Bose–Bose mixture on the simple orthorhombic lattice at filling 3/4 + 1/4

Each site of the infinite simple orthorhombic lattice holds any number of bosons a and b, with n = n_a + n_b. A site has 2 a-axis bonds, 2 b-axis bonds and 2 c-axis bonds.
H = −Σ_a-axis K_ij − ½ Σ_b-axis K_ij − 2 Σ_c-axis K_ij + Σ u_i, with K_ij = a_i†a_j + b_i†b_j + h.c. and u = 15n_a(n_a − 1) + 15n_b(n_b − 1) + 60n_a n_b.
Bound e, the lowest energy per site at mean density ⟨n_a⟩ = 3/4 and ⟨n_b⟩ = 1/4.

Bounds and percentage ranges are rounded outwards (lower ends down, upper ends up). Gaps and other percentages come from the printed numbers.

Anderson's bound writes H as a sum of overlapping cluster Hamiltonians h, each at least its lowest level. A chemical potential handles the density: replacing u by v = u − 1.5n shifts e by −1.5. Each h conserves N = Σ n, so small N can be diagonalized (levels at or near the minimum are rounded down, to certified floors). For the tail of large N, h is bounded by a sum of one-site floors, since ±K_ij ≤ n_i + n_j, and minimizing over the composition gives u ≥ 15n² − 15n.
An a-axis bond has h = −K₁₂ + (1/7)(v₁ + v₂). On |a, a⟩, |a², 0⟩ (symmetrized) it is [−3/7, −2; −2, 27/7]. For N = 0…2 the lowest levels, with their (N_a, N_b), are 0, −1.214 (1, 0), −1.2169 (2, 0). For whole n the floor is (15/7)n² − (47/14)n ≥ 3n − 59/14 on each end, so h ≥ 3N − 59/7, which is at least 0.5714 from N = 3 on.
A b-axis bond has 1/2 times the h of an a-axis bond.
A c-axis bond has 2 times the h of an a-axis bond.
So e ≥ 1.5 − 1.2169 − 0.6085 − 2.4338 ≥ −2.760.

Trial states bound e from above. The best Gutzwiller product of one-site states that was found without phase separation has probabilities P(0), P(1), … ≈ 0.040, 0.921, 0.039, <0.001, … with |⟨a⟩| = 0.41 and |⟨b⟩| = 0.18. From its unrounded amplitudes, on-site energy 1.283 and hopping −1.396 give e ≤ −0.113. Products of clusters of 2 sites, holding 1/2 of the c-axis bonds, give −0.280. Those of 3 sites, holding 2/3 of the c-axis bonds, give −0.358. Separating the species, each at density 1, in a Mott state dressed with particle–hole pairs, gives 3/4 × (−0.651) + 1/4 × (−0.651), or e ≤ −0.651.

In the table, a cluster's bonds first have equal weights within a class, each with its share of its ends. Then each u, n_a, n_b and bond gets its own weight. The chemical potential is optimized for every entry. Sectors up to the listed N are certified one by one, on symmetric states, which hold the lowest level by Perron–Frobenius. Gaps from the reweighted bounds to −0.651 are relative to T = 1.19, the size of the retained hopping energy in the phase-separated state.
clusters | sites | N ≤ | states in the largest sector | e ≥ (equal) | e ≥ (reweighted) | gap | seconds
bonds | 2, 2, 2 | 18 | 50 | −2.760 | −2.760 | 177% | 2
pairs of adjacent bonds of one class | 3, 3, 3 | 6 | 52 | −2.105 | −1.986 | 112% | 0.5
4-rings | 4, 4, 4 | 8 | 313 | −1.930 | −1.777 | 95% | 2

Once averaged over the lattice's symmetries, a state has the same ⟨n⟩, ⟨u⟩ and ⟨K⟩ throughout each class, and reweighting exploits that. The optimum of the equally weighted 4-rings has these uncertified averages (leaving out a cluster whose bonds' best weights are nearly 0, where any missing share lies):
part | averages | its best share of the class's u or K
α: 4 sites of degree 2 | ⟨n⟩ = 1.00, ⟨u⟩ = 1.816 | 0.67
2 a-axis bonds α–α | ⟨K⟩ = 0.84 | 1.00
2 c-axis bonds α–α | ⟨K⟩ = 1.16 | 0.67
β: 4 sites of degree 2 | ⟨n⟩ = 1.00, ⟨u⟩ = 1.802 | 0.33
2 b-axis bonds β–β | ⟨K⟩ = 0.59 | 0.99
2 c-axis bonds β–β | ⟨K⟩ = 1.24 | 0.33
After reweighting, ⟨u⟩ = 1.844 on sites, ⟨K⟩ = 0.96 on a-axis bonds, ⟨K⟩ = 1.09 on c-axis bonds and ⟨K⟩ = 0.96 on b-axis bonds. Leaving the weights of n, of u or of the bonds unoptimized gives −1.799, −1.908 or −1.930. With all weights free, also making equivalent sites agree on every P(n) up to n = 4 gives −1.776. Thus −1.776 ≤ e ≤ −0.651, and the Gutzwiller bound is too high by 45% to 140% of T.

With the hopping scaled by s, using reweighted 4-rings:
s | e ≥ | Gutzwiller e ≤
1/4 | −0.105 | 0.000
1/2 | −0.428 | 0.000
3/4 | −0.984 | 0.000
5/4 | −2.782 | −0.655
3/2 | −3.957 | −1.475
2 | −6.649 | −3.590
As e is concave in s, the true hopping energy at s = 1 is at least (−6.649 + 0.651)/1 = −5.998 and at most (−0.651 + 0.105)/0.75 = −0.728.